Stark shift of diiodomethane at 60 kV/cm

Treat diiodomethane (SMILES ICI) as a rigid rotor with principal axes a, b and c, ignoring nuclear spin. Its calculated dipole (B3LYP/def2-SVPD) is 1.1 D along the b axis. With no angular momentum about the field, a state is a function of the field's direction n = (x, y, z) in the frame (a, b, c). In GHz, with its rounded rotational constants, a coupling of 0.5034 per D·kV/cm and L = −i n×∇ on the unit sphere,

H = 22.63 L_x² + 0.5875 L_y² + 0.5748 L_z² − 33.2y.

Bound its lowest eigenvalue E, and how well 60 kV/cm orients the dipole. All claims are about this model, not about experiment.

Bounds, including derived ones and any figure marked "at least", are rounded outwards (lower ones down, upper ones up). Gaps and percentages come from the printed bounds.

The field term alone gives E ≥ −33.2. To use the kinetic energy, take Barta's bound E ≥ min Hψ/ψ with ψ = exp(k·n). The linear part of this local energy is (23.2048k_y − 33.2)y, when k_x = k_z = 0, and the rest is −22.63(n×k)_x² − 0.5875(n×k)_y² − 0.5748(n×k)_z². Cancelling the linear part, with k ≈ (0, 1.43, 0), proves E ≥ −46.4, worse than before. The better choice k = (0, 0.7, 0) has

Hψ/ψ ≈ −16.957y − 0.282x² − 11.089z².

Add 11.09(x² + y² + z² − 1), which is zero, and complete the squares:

10.81x² + 11.09(y − 0.7645)² + 0.0013z² − 17.572.

Done in exact fractions, this gives E ≥ −17.58.

From above, k = (0, 1, 0) has |⟨n⟩| = coth 2|k| − 1/(2|k|) = 0.53731, with |k| = 1.0000, and energy (0.53731/1.0000)(11.6024·1² − 33.2·1). Hence E ≤ −11.6.

For a convergent ladder, keep the spherical harmonics up to J, and within the rest replace the field term by its minimum, −33.2. That lowers H and leaves only shell J + 1 coupled; higher shells lie above 0.5748(J + 2)(J + 3) − 33.2. At J = 0 the coupled levels solve E = −33.2²/[3(−10.00 − E)], the rest of shell 1 lies at −32.04 and −9.98, and the bound is the least of all these.

J | lower | Ritz (upper) | gap/|E| | time
0 | −33 | 0 | 248% | 5 ms
1 | −32 | −10 | 166% | 7 ms
2 | −29 | −12 | 128% | 5 ms
3 | −24 | −13 | 83% | 6 ms
4 | −18.4 | −13.2 | 39% | 6 ms
5 | −13.317 | −13.288 | 0.22% | 8 ms
6 | −13.29019 | −13.28988 | 0.0023% | 10 ms
7 | −13.290042 | −13.290025 | 0.00013% | 20 ms
8 | −13.290034 | −13.290032 | 1.5×10⁻⁵% | 20 ms

So the exponentials miss E by 32% from below and 13% from above, and the ladder passes them at J = 5 and J = 2. Second-order perturbation theory, −(33.2²/23.2048)/3 = −15.83, is too low by at least 2.5. Harmonic libration about the field, with quanta 6.178 and 38.76, gives half their sum less 33.2, or −10.73, too high by at least 2.5.

E is concave in the field, and its slope against the relative field is −33.2⟨cos⟩, for the angle between dipole and field. At 59.4 and 60.6 kV/cm it is at least −13.07695 and −13.50385, against at most −13.29003 midway. So (−13.07695 + 13.29003)/0.01 ≤ 33.2⟨cos⟩ ≤ (−13.29003 + 13.50385)/0.01, and for diiodomethane ⟨cos⟩ lies in [0.6418, 0.6441]. The next eigenvalue of this H, 1.1623 above E without a field, lies in [−8.436050, −8.436039] by the last row's matrices, which is 4.85398 to 4.85400 above it.

Gaps and ratios use the printed bounds unless stated. Intermediate decimals and uncertified values are each rounded from full precision. The comparisons with E use the table's best bounds, which are tighter than the worked exponentials'.